CH₃ torsion in 2-chloro-3-methylfuran: the A–E splitting

The CH₃ group of 2-chloro-3-methylfuran (SMILES Cc1ccoc1Cl) turns about its C–C bond. In cm⁻¹, on 2π-periodic functions,

H = −5.36 d²/dφ² + V, V = 149(1 − cos 3φ)/2 − 5(1 − cos 6φ)/2.

V was fitted to MP2/def2-TZVP energies along a relaxed scan, and F = 5.36 comes from the reduced moment of inertia; the rounded numbers define H.

H mixes the waves exp(imφ) only within a class of m modulo 3. Let E_A and E_E be the lowest levels for m ≡ 0 and m ≡ 1, and bound δ = E_E − E_A. All claims are about this model, not about experiment.

Bounds, including derived ones, are rounded outwards (lower ones down, upper ones up). Widths, ratios and the difference of two Ritz values come from the printed numbers.

With c = cos 3φ, V = 69.5 − 74.5c + 5c² ≥ 0. The positive function exp(bc) has local energy Hψ/ψ = V + 48.24(bc − b²(1 − c²)). At b = 0.7 that is 45.8624 − 40.732c + 28.6376c², least at c = 0.711, so by Barta's inequality both levels are at least 31.37.

In plane waves the diagonal is 5.36m² + 72, and m is coupled to m ± 3 by −37.25 and to m ± 6 by 1.25. For E_E keep the 3 waves m = −2, 1, 4, whose diagonal entries are 93.44, 77.36, 157.76. The lowest eigenvector of this block is about (0.551, 0.797, 0.247), and gives E_E ≤ 40.10.

Since V ≥ 0 and E_E ≤ 40.1, on the omitted waves H − E_E is at least the diagonal matrix 5.36m² − 40.1, which is 93.9 at m = −5, 222.54 at m = 7, 302.94 at m = −8 and 495.9 at m = 10, and larger beyond. Eliminating them (a Schur complement) therefore takes at most Σₘ H_am H_mb/(5.36m² − 40.1) from the block, as a matrix in a and b. The corners lose 37.25²/93.9 + 1.25²/302.94 = 14.782 at m = −2 and 37.25²/222.54 + 1.25²/495.9 = 6.2383 at m = 4; the off-diagonal entries beside them lose −0.496 and −0.209, and the diagonal loses 0.0237 at m = 1. With 35.15 subtracted from its diagonal, the lowered block has the positive pivots 43.51, 11.14, 0.071. So E_E ≥ 35.15.

Keeping more waves of least |m| in each class gives:

waves | E_A | E_E | δ | width/final δ | time
1 | ≤ 72.0 | ≤ 77.4 | no bound | – | 1 ms
3 | [36.19, 38.55] | [35.15, 40.10] | [−3.4, 4.0] | 17 | 7 ms
5 | [36.969, 36.985] | [37.387, 37.440] | [0.402, 0.471] | 0.16 | 20 ms
7 | [36.971923, 36.971936] | [37.397823, 37.397914] | [0.42588, 0.42600] | 0.00028 | 30 ms
9 | [36.9719249, 36.9719250] | [37.3978328, 37.3978329] | [0.4259078, 0.4259080] | 4.7×10⁻⁷ | 40 ms

With 1 wave the omitted floor, 48.24 at |m| = 3, is not above the rounded upper bound 72, so E_A has no Schur bound. Barta's bound misses E_A by 5.6, or 13 times δ, and the Schur bound overtakes it with 3 waves. The two levels' brackets separate with 5 waves. The difference of two Ritz values is no bound: with 3 waves it is 1.6. For 2-chloro-3-methylfuran the splitting is 12.768 to 12.769 GHz, 0.0795 of the free rotor's value 5.36 cm⁻¹.

Changing one thing at a time:

change | waves | E_A | δ | lower end/0.4259078
CD₃ (F = 2.72) | 11 | [27.061, 27.062] | [0.02335, 0.02336] | 0.0548
CT₃ (F = 1.84) | 11 | [22.442, 22.443] | [0.002675, 0.002676] | 0.00628
cos 6φ term dropped | 9 | [38.817, 38.818] | [0.407724, 0.407726] | 0.957
coefficient 149 lowered to 130 | 7 | [33.965, 33.966] | [0.6000, 0.6001] | 1.41
coefficient 149 raised to 170 | 9 | [40.038, 40.039] | [0.2956, 0.2957] | 0.694

Without the term in cos 6φ H is Mathieu's operator with q = 149/48.24 ≈ 3.08872. The deep-well formula 289.44·√(2/π)·q^(3/4)·exp(−4√q) gives 0.4762, which is 1.17 times the certified 0.407724.

Gaps and ratios use the printed bounds unless stated. Intermediate decimals and uncertified values are each rounded from full precision. The final splitting is the row with 9 waves.